Testing a 2-RDM bound against second-order perturbation theory: three C–C π bonds of triacetylene with its C4–C5–C6 angle at 115°

Triacetylene (C₆H₂, SMILES C#CC#CC#C, with its heavy atoms numbered from the left), with its C4–C5–C6 angle set to 115°. It lies in the xy plane. Bond lengths in Å: C3–C4 1.22; C5–C6 1.21. We keep 6 electrons in 6 localized RHF/6-31G orbitals, and freeze the other 32. Filled in the mean field: 1 = πz(C3–C4), 2 = π(C5–C6), 3 = πz(C5–C6). Empty: 4 = π*(C5–C6), 5 = πz*(C5–C6), 6 = πz*(C3–C4).

H = Σ h_pq E_pq + ½ Σ (pq|rs)(E_pq E_rs − δ_qr E_ps), where E_pq = a_p†a_q + b_p†b_q, and a and b annihilate up and down electrons. Our bounds are for this finite model, defined by these rounded integrals, with h_pq = h_qp, (pq|rs) = (qp|rs) = (rs|pq) and all others zero. Repulsion integrals under 6 were replaced by their mean field. All energies are in millihartree.
h11 = −1840, h22 = −2226, h33 = −2171, h44 = −1896, h55 = −1871, h66 = −1395, h13 = −150, h15 = −75, h16 = 198, h24 = −60, h35 = −130, h36 = −60, h56 = 46
(11|11) = 463, (11|22) = 242, (11|33) = 232, (11|44) = 220, (11|55) = 253, (11|66) = 472, (22|22) = 481, (22|33) = 412, (22|44) = 456, (22|55) = 448, (22|66) = 239, (33|33) = 468, (33|44) = 444, (33|55) = 472, (33|66) = 231, (44|44) = 521, (44|55) = 459, (44|66) = 220, (55|55) = 515, (55|66) = 250, (66|66) = 509
(13|13) = 10, (15|15) = 16, (16|16) = 130, (23|23) = 20, (24|24) = 135, (25|25) = 27, (34|34) = 16, (35|35) = 132, (36|36) = 16, (45|45) = 20, (56|56) = 11
(11|15) = −40, (11|16) = −16, (11|24) = 25, (11|35) = 37, (11|36) = −37, (11|56) = 26, (22|13) = 28, (22|15) = 32, (22|16) = −49, (22|24) = 56, (22|35) = 46, (22|36) = 32, (22|56) = 9, (33|13) = 22, (33|15) = 35, (33|16) = −42, (33|24) = −23, (33|35) = −17, (33|36) = 45, (33|56) = −6, (44|13) = 18, (44|15) = 32, (44|16) = −43, (44|24) = −40, (44|35) = −33, (44|36) = 44, (44|56) = −8, (55|13) = 30, (55|15) = 40, (55|16) = −55, (55|24) = 19, (55|35) = 30, (55|36) = 42, (66|13) = −11, (66|15) = −40, (66|16) = 13, (66|24) = 22, (66|35) = 32, (66|36) = −43, (66|56) = 23
(13|15) = 7, (13|16) = −25, (13|24) = 14, (13|35) = 20, (15|35) = 8, (15|36) = 11, (16|24) = −8, (16|35) = −10, (16|36) = −14, (16|56) = −20, (23|25) = 11, (23|45) = 18, (24|35) = 102, (24|36) = −11, (24|56) = 21, (25|34) = 15, (25|45) = 8, (35|36) = −14, (35|56) = 26

To see why a bound on the energy E of the lowest singlet is loose, we weaken the correlation. Let F = Σ ε_p n_p, where ε is the diagonal of the Fock matrix, and replace H by F + λ(H − F). Does the bound get the energy right to second order in λ, and which conditions make it do so? The variational 2-RDM (two-electron reduced density matrix) lower bound, or bootstrap, is a semidefinite program. Its unknowns are the one- and two-body moments (expectation values), and it minimizes ⟨H⟩ under conditions that the true state meets. The moments that it finds, the minimizer, need not be those of any state. They can be taken real, and averaged over spin rotations and the changes of orbitals' signs that leave H unchanged. We start with the sum rules ⟨N⟩ = 6, ⟨E_pq N⟩ = 6⟨E_pq⟩ and ⟨S²⟩ = 0, and with ⟨O†O⟩ ≥ 0 for every O that removes two electrons (the P condition), adds two (Q) or moves one (G). At each step we try further conditions, shortlist them by their results, and from that list keep the cheapest that gains at least nine tenths as much as the best, as λ → 0 when we aim at weak coupling and otherwise at λ = 1. But if we aim at weak coupling and some get the second order right, we keep the cheapest of those.

For orbital 1, say, α1 = a1†a1, β1 = b1†b1, α1′ = 1 − α1, n1 = E11, m1 = 2 − n1, S1 is its spin, and z1, s1 and d1 project on zero, single and double occupation. A configuration lists the number of electrons in each orbital. The upper bound comes from a trial state, here the lowest singlet eigenvector, at −7671.646. Its main configurations, with their weights rounded down, are 222000 89.6%, 211110 2.4%, 202200 2.2%, 022002 1.9%, 220020 1.5%, 212100 0.62%. Numbers are computed in floating point unless they are called proved. Proved bounds are rounded outwards. Unproved energies and gains can be off by 1 in their last digit, as we round them so that they add up. Working uses the printed numbers, an expectation value given without working uses the unrounded moments, and a 0 may be a small number rounded.

The ε_p = h_pp + Σ_i [2(pp|ii) − (pi|pi)], summed over filled i, are −439, −457, −445, 193, 300 and 343. The mean-field determinant has ⟨H⟩ = −7578.
Second-order perturbation theory lowers the energy by λ² times the sum over excitations of a squared matrix element divided by the rise in F. That is 4(102² − 102·15 + 15²)/1395 ≈ 26.09 for 23→45, 135²/1300 ≈ 14.02 for 22→44, 132²/1490 ≈ 11.69 for 33→55, 130²/1564 ≈ 10.81 for 11→66, 4(11² − 11·(−10) + 10²)/1527 ≈ 0.87 for 13→56, 27²/1514 ≈ 0.48 for 22→55, 4·11²/1438 ≈ 0.34 for 23→46, 2·14²/1533 ≈ 0.26 for 33→56 and 1.06 for the rest, which add up to 65.62.

At λ = 1, ½ and ¼, the lowest singlet's energy less the determinant's, divided by λ², is −93.646, −75.314 and −69.852. The gaps that P, Q and G leave, divided by λ², are 5.716, 3.038 and 2.465. Their limit as λ → 0 comes from another semidefinite program, for the first- and second-order changes in the moments, and is 2.205. It isn't zero, so P, Q and G get even the second-order energy wrong.

Step 1. We aim at weak coupling, and look at λ = ¼, with the lowest eigenvector there as the trial state. We show a few of the moments, rounded, in units of 10⁻⁵. We mostly pick ones that differ a lot from the trial state's, or that a test below depends on.
moment | meaning | trial state | minimizer
d6 | πz*(C3–C4) doubly occupied | 56 | 64
z1 | πz(C3–C4) empty | 55 | 63
m1m3 | holes in πz(C3–C4) times holes in πz(C5–C6) | 6 | 110
n5n6 | electrons in πz*(C5–C6) times electrons in πz*(C3–C4) | 6 | 117
S3·S6 | spin correlation of πz(C5–C6) and πz*(C3–C4) | −4 | −7
E31E65 | electrons from πz(C3–C4) to πz(C5–C6) and from πz*(C5–C6) to πz*(C3–C4) | −1 | −45
E51E63 | electrons from πz(C3–C4) to πz*(C5–C6) and from πz(C5–C6) to πz*(C3–C4) | −1155 | −2401
Against the trial state, the minimizer changes the terms of H that move no electrons by +0.160. Among the others, it saves most on moving two electrons from πz(C3–C4) and πz(C5–C6) to πz*(C5–C6) and πz*(C3–C4) (−0.082), then two electrons from π(C5–C6) and πz(C5–C6) to π*(C5–C6) and πz*(C5–C6) (−0.082), then a pair from π(C5–C6) to πz*(C5–C6) (−0.053).
With K = n4 + n5 + n6 electrons excited, ⟨K(K − 1)⟩/⟨K⟩ would be 1 for double excitations alone. It is 1.00 in the trial state and 1.69 in the minimizer, whose excitations come in larger bunches.

To leading order, a double excitation's probability is the square of its amplitude, the moment that moves two electrons from given filled to given empty spin orbitals. So the sum of those squares, divided by half the number of excited electrons, should be at most 1 to that order. It is 0.996 in the trial state and 1.074 in the minimizer, which gets more amplitude than it pays for in excited electrons.

To find the numbered tests, we scan thousands of simple inequalities at the minimizer, and pick a few that it breaks, favouring short ones with a large estimated gain.

Erdahl's T2 condition is ⟨O†O + OO†⟩ ≥ 0 for any sum O of products of a creator followed by two annihilators. The three-body terms cancel.
(1) This tests the amplitude for moving two electrons from πz(C3–C4) and πz*(C5–C6) to πz(C5–C6) and πz*(C3–C4) with the T2 operators u = b1†a1b6, v = b1†a1b5 and w = a3†a1a5, writing (u,v) for ⟨u†v + vu†⟩.
(u,u) = ⟨α1β1′β6 + α1′β1β6′⟩ = ⟨½ m1 − z1 − ⅔ S1·S6⟩ = ½(128) − 63 − ⅔(−1) ≈ 1.7
(v,v) = ⟨α1β1′β5 + α1′β1β5′⟩ = ⟨½ m1 − z1 − ⅔ S1·S5⟩ = ½(128) − 63 − ⅔(−2) ≈ 2.3
(w,w) = ⟨α1α3′α5 + α1′α3α5′⟩ = ⟨½ m1 − ¼ m1m3 − ¼ m1n5 + ¼ m3n5 − ⅓ S1·S3 + ⅓ S1·S5 − ⅓ S3·S5⟩ = ½(128) − ¼(110) − ¼(111) + ¼(389) − ⅓(2) + ⅓(−2) − ⅓(−91) = 135
(u,v) = ⟨−b6†b5α1′ + b6†b5β1′⟩ = ⟨−⅙ E65m1 + ⅓ E61E15⟩ = −⅙(2) + ⅓(−8) = −3
(u,w) = ⟨a3†b6†b1a5⟩ = ⟨⅙ E31E65 + ⅓ E61E35⟩ = ⅙(−45) + ⅓(−81) = −34.5
(v,w) = ⟨a3†b5†b1a5⟩ = ⟨⅙ E31n5 + ⅓ E51E35⟩ = ⅙(−14) + ⅓(−10) ≈ −5.7
For O = 5u + 2v + w, (O,O) = 25(1.7) + 4(2.3) + 135 + 20(−3) + 10(−34.5) + 4(−5.7) ≈ −241, which is impossible. The trial state gives 62.

(2) An odd number of electrons in πz(C5–C6) leaves a net spin. With Y = m3 − 1 and T = S3 + 2 S6, Y + 2Tz is odd, so its square is at least 1, and averaging over rotations gives 3Y² + 4T² ≥ 3.
⟨Y²⟩ = ⟨1 − m3 + 2 z3⟩ = 100000 − 260 + 2(66) = 99872
⟨T²⟩ = ⟨¾ s3 + 3 s6 + 4 S3·S6⟩ = ¾(127) + 3(3) + 4(−7) ≈ 76
⟨3Y² + 4T² − 3⟩ = 3(99872) + 4(76) − 300000 = −80, which is impossible. The trial state gives 39. Mixing in 80/119 ≈ 67% of the trial state would repair it, so alone it can close at most that much of the gap.

T1 is like T2, but for products of three annihilators. T2′ extends T2 by letting each of its two squares add its own single annihilators, on any of the same orbitals, to O. Braces limit O to some orbitals. Three sets in braces give the orbitals for each of O's three factors. Doublet or quartet limits O to that spin. We can ask that a few orbitals have a positive reduced density matrix, with only the electron numbers and spins that the other orbitals can complete. Its higher moments are new unknowns, shared with any other condition on those orbitals.
A condition's cost is its number of Lagrange multipliers: one for an equation or inequality, and r(r + 1)/2 for each spin block with r rows, which makes 2034 for P, Q and G.
Several candidates are chosen in advance, with each factor on all the filled or all the empty orbitals. They include two blocks of T2′ that we already expect, together, to get the second order right. To search for good orbitals for another condition, we estimate the gains of many choices at the λ that we look at, solve with up to three of the most promising, and list the best at that λ. Other candidates may just take the orbitals of a numbered test. In all we solve with 17 conditions, and list 13.
condition | cost | gap/λ² at 1 | at ½ | at ¼ | as λ → 0
(2) alone | 1 | 5.711 | 3.005 | 2.408 | 2.139
T1 on {1,5}{1,3,6}{3,5,6} | 181 | 4.632 | 1.841 | 1.247 | 1.021
T2 on {4,5,6}†{1,2,3}{1,2,3} | 423 | 5.716 | 3.038 | 2.465 | 2.205
T2′ on {1,5,6}†{1,3}{1,3,6} | 573 | 4.761 | 1.648 | 1.020 | 0.825
T2′ on {1,2,3}†{4,5,6}{4,5,6} | 825 | 4.889 | 1.566 | 0.688 | 0.212
T2′ on {4,5,6}†{1,2,3}{1,2,3} | 825 | 4.625 | 1.401 | 0.543 | 0.010
density matrix of {1,3,5,6} | 860 | 3.868 | 1.153 | 0.609 | 0.412
T1 on {1,2,3,5,6} | 875 | 3.926 | 1.176 | 0.623 | 0.437
T2 on {1,5,6}†{1,3,5}{3,5,6} | 1074 | 4.539 | 1.591 | 0.967 | 0.697
T2′ on {1,2,3}†{4,5,6}{4,5,6} plus T2′ on {4,5,6}†{1,2,3}{1,2,3} | 1650 | 4.526 | 1.380 | 0.533 | 0.000
T2 on {1,2,3}†{1,2,3}{4,5,6} | 1863 | 4.347 | 1.207 | 0.518 | 0.281
T2 on {4,5,6}†{1,2,3}{4,5,6} | 1863 | 4.325 | 1.154 | 0.472 | 0.253
doublet T1 | 2485 | 2.258 | 0.522 | 0.177 | 0.071
The cheapest that gets the second order right, to these digits, is T2′ on {1,2,3}†{4,5,6}{4,5,6} plus T2′ on {4,5,6}†{1,2,3}{1,2,3}. We keep T2′ on {1,2,3}†{4,5,6}{4,5,6} plus T2′ on {4,5,6}†{1,2,3}{1,2,3}.

Step 2. We aim at full strength, and look at λ = 1. The unit is now 10⁻⁴.
moment | meaning | trial state | minimizer
z2 | π(C5–C6) empty | 264 | 333
m3n6 | holes in πz(C5–C6) times electrons in πz*(C3–C4) | 130 | 300
n5n6 | electrons in πz*(C5–C6) times electrons in πz*(C3–C4) | 66 | 222
S2·S5 | spin correlation of π(C5–C6) and πz*(C5–C6) | 61 | 76
E42E53 | electrons from π(C5–C6) to π*(C5–C6) and from πz(C5–C6) to πz*(C5–C6) | −2874 | −3066
Against the trial state, the minimizer changes the terms of H that move no electrons by +7.75. Among the others, it saves most on moving two electrons from π(C5–C6) and πz(C5–C6) to π*(C5–C6) and πz*(C5–C6) (−3.63), then a pair from π(C5–C6) to π*(C5–C6) (−2.91), then a pair from πz(C5–C6) to πz*(C5–C6) (−1.82).
⟨K(K − 1)⟩/⟨K⟩ is 1.44, against 1.11 in the trial state.

(3) W = 3 S2·S4 − 5 S2·S5 vanishes unless π(C5–C6) has an unpaired electron. If only orbital 4 has one too, W ≥ −9/4, and if only 5 has, W ≥ −5/4. If both have, W is −½ in the quartet and −3 or 4 in the doublets. So W ≥ −3 s2.
⟨3 s2 + 3 S2·S4 − 5 S2·S5⟩ = 3(276) + 3(−188) − 5(76) = −116, which is impossible. The trial state gives 71.

(4) An odd number of electrons in πz(C3–C4), πz(C5–C6) and πz*(C3–C4) leaves a net spin. With Y = m1 + m3 − n6 − 1 and T = S1 − S3 − S6, Y + 2Tz is odd, so 3Y² + 4T² ≥ 3.
⟨Y²⟩ = ⟨1 − m1 − m3 + 3 n6 + 2 z1 + 2 z3 + 2 d6 + 2 m1m3 − 2 m1n6 − 2 m3n6⟩ = 10000 − 491 − 814 + 3(531) + 2(231) + 2(257) + 2(247) + 2(174) − 2(947) − 2(300) = 9612
⟨T²⟩ = ⟨¾ s1 + ¾ s3 + ¾ s6 − 2 S1·S3 − 2 S1·S6 + 2 S3·S6⟩ = ¾(28) + ¾(301) + ¾(37) − 2(5) − 2(0) + 2(−27) = 210.5
⟨3Y² + 4T² − 3⟩ = 3(9612) + 4(210.5) − 30000 = −322, which is impossible. The trial state gives 248.

We solve with 10 conditions, and list 7.
condition | cost | gap/λ² at 1 | at ½ | at ¼ | as λ → 0
density matrix of {2,4,5} | 105 | 4.061 | 1.235 | 0.472 | 0.000
density matrix of {1,3,6} | 105 | 4.287 | 1.232 | 0.454 | 0.000
T1 on {1,2,3}{1,2,3}{4,5,6} | 423 | 3.808 | 0.952 | 0.313 | 0.000
T1 on {2,3,4,5,6} | 875 | 3.075 | 0.891 | 0.331 | 0.000
T1 on {4,5}{1,2,3,5}{1,2,3,4,6} | 1264 | 2.888 | 0.755 | 0.265 | 0.000
T2 on {1,2,3}†{1,2,3}{4,5,6} | 1863 | 3.827 | 0.952 | 0.307 | 0.000
T2 on {2,3,4,5}†{2,3,4}{3,4,5} | 1896 | 3.271 | 1.020 | 0.382 | 0.000
We keep T1 on {4,5}{1,2,3,5}{1,2,3,4,6}.

Step 3. We aim at full strength, and look at λ = 1.
moment | meaning | trial state | minimizer
m1m2 | holes in πz(C3–C4) times holes in π(C5–C6) | 41 | 173
m2n6 | holes in π(C5–C6) times electrons in πz*(C3–C4) | 54 | 204
n4n6 | electrons in π*(C5–C6) times electrons in πz*(C3–C4) | 53 | 200
E42² | a pair from π(C5–C6) to π*(C5–C6) | −3050 | −3187
E42E53 | electrons from π(C5–C6) to π*(C5–C6) and from πz(C5–C6) to πz*(C5–C6) | −2874 | −3050
Against the trial state, the minimizer changes the terms of H that move no electrons by +5.82. Among the others, it saves most on moving two electrons from π(C5–C6) and πz(C5–C6) to π*(C5–C6) and πz*(C5–C6) (−3.32), then a pair from π(C5–C6) to π*(C5–C6) (−1.85), then an electron from πz(C5–C6) to πz*(C5–C6) (−1.23).
⟨K(K − 1)⟩/⟨K⟩ is 1.30, against 1.11 in the trial state.

condition | cost | gap/λ² at 1 | at ½ | at ¼ | as λ → 0
T1 on {1,2,3}{4,5,6}{4,5,6} | 423 | 2.849 | 0.692 | 0.226 | 0.000
doublet T2 on {1,3,5,6}†{1,3,5}{1,3,5,6} | 1830 | 2.469 | 0.626 | 0.210 | 0.000
T2 on {4,5,6}†{1,2,3}{4,5,6} | 1863 | 2.827 | 0.685 | 0.224 | 0.000
all of T1 | 2695 | 2.181 | 0.471 | 0.133 | 0.000
We keep all of T1.

Step 4. We aim at full strength, and look at λ = 1.
moment | meaning | trial state | minimizer
m1n4 | holes in πz(C3–C4) times electrons in π*(C5–C6) | 41 | 100
m2n6 | holes in π(C5–C6) times electrons in πz*(C3–C4) | 54 | 118
n4n6 | electrons in π*(C5–C6) times electrons in πz*(C3–C4) | 53 | 119
E42² | a pair from π(C5–C6) to π*(C5–C6) | −3050 | −3146
E42E53 | electrons from π(C5–C6) to π*(C5–C6) and from πz(C5–C6) to πz*(C5–C6) | −2874 | −3079
Against the trial state, the minimizer changes the terms of H that move no electrons by +4.60. Among the others, it saves most on moving two electrons from π(C5–C6) and πz(C5–C6) to π*(C5–C6) and πz*(C5–C6) (−3.86), then a pair from π(C5–C6) to π*(C5–C6) (−1.30).

We solve with 7 conditions, and list 4.
condition | cost | gap/λ² at 1 | at ½ | at ¼ | as λ → 0
T1 on {1,2,3}{4,5,6}{4,5,6} | 423 | 2.181 | 0.471 | 0.133 | 0.000
T2 on {1,2,3}†{1,2,3}{4,5,6} | 1863 | 2.181 | 0.471 | 0.132 | 0.000
T2′ on {2,3,4,5} | 2928 | 1.965 | 0.463 | 0.131 | 0.000
T2 on {2,3,4,5}†{2,3,4,5}{2,3,4,5,6} | 5476 | 1.691 | 0.378 | 0.114 | 0.000
We keep T2 on {2,3,4,5}†{2,3,4,5}{2,3,4,5,6}.

At λ = 1 the gap is now 1.691, and the error in the second-order energy has gone from 2.205 to 0.000. Leaving out each addition in turn would lose 0.170, 0.000, 0.640 and 0.490 at λ = 1. For comparison, P, Q and G would leave 2.258 with all of T1 at a cost of 2695, or 0.751 with all of T2′ at a cost of 30201.

For the conditions that we kept, the Lagrange multipliers write H as a constant plus terms with nonnegative expectation values (a sum-of-squares certificate, too long to print). Rounding them and the trial state, checking in exact arithmetic and rounding the result outwards proves −7673.337 ≤ E ≤ −7671.645.
Evaluating the certificate in the trial state shows where the remaining gap is, rounded so as to add up: 0.029 in P, 0.035 in Q, 0.867 in G, 0.240 in T2′ on {1,2,3}†{4,5,6}{4,5,6} plus T2′ on {4,5,6}†{1,2,3}{1,2,3}, 0.255 in all of T1 and 0.265 in T2 on {2,3,4,5}†{2,3,4,5}{2,3,4,5,6}. The other condition has under 0.001.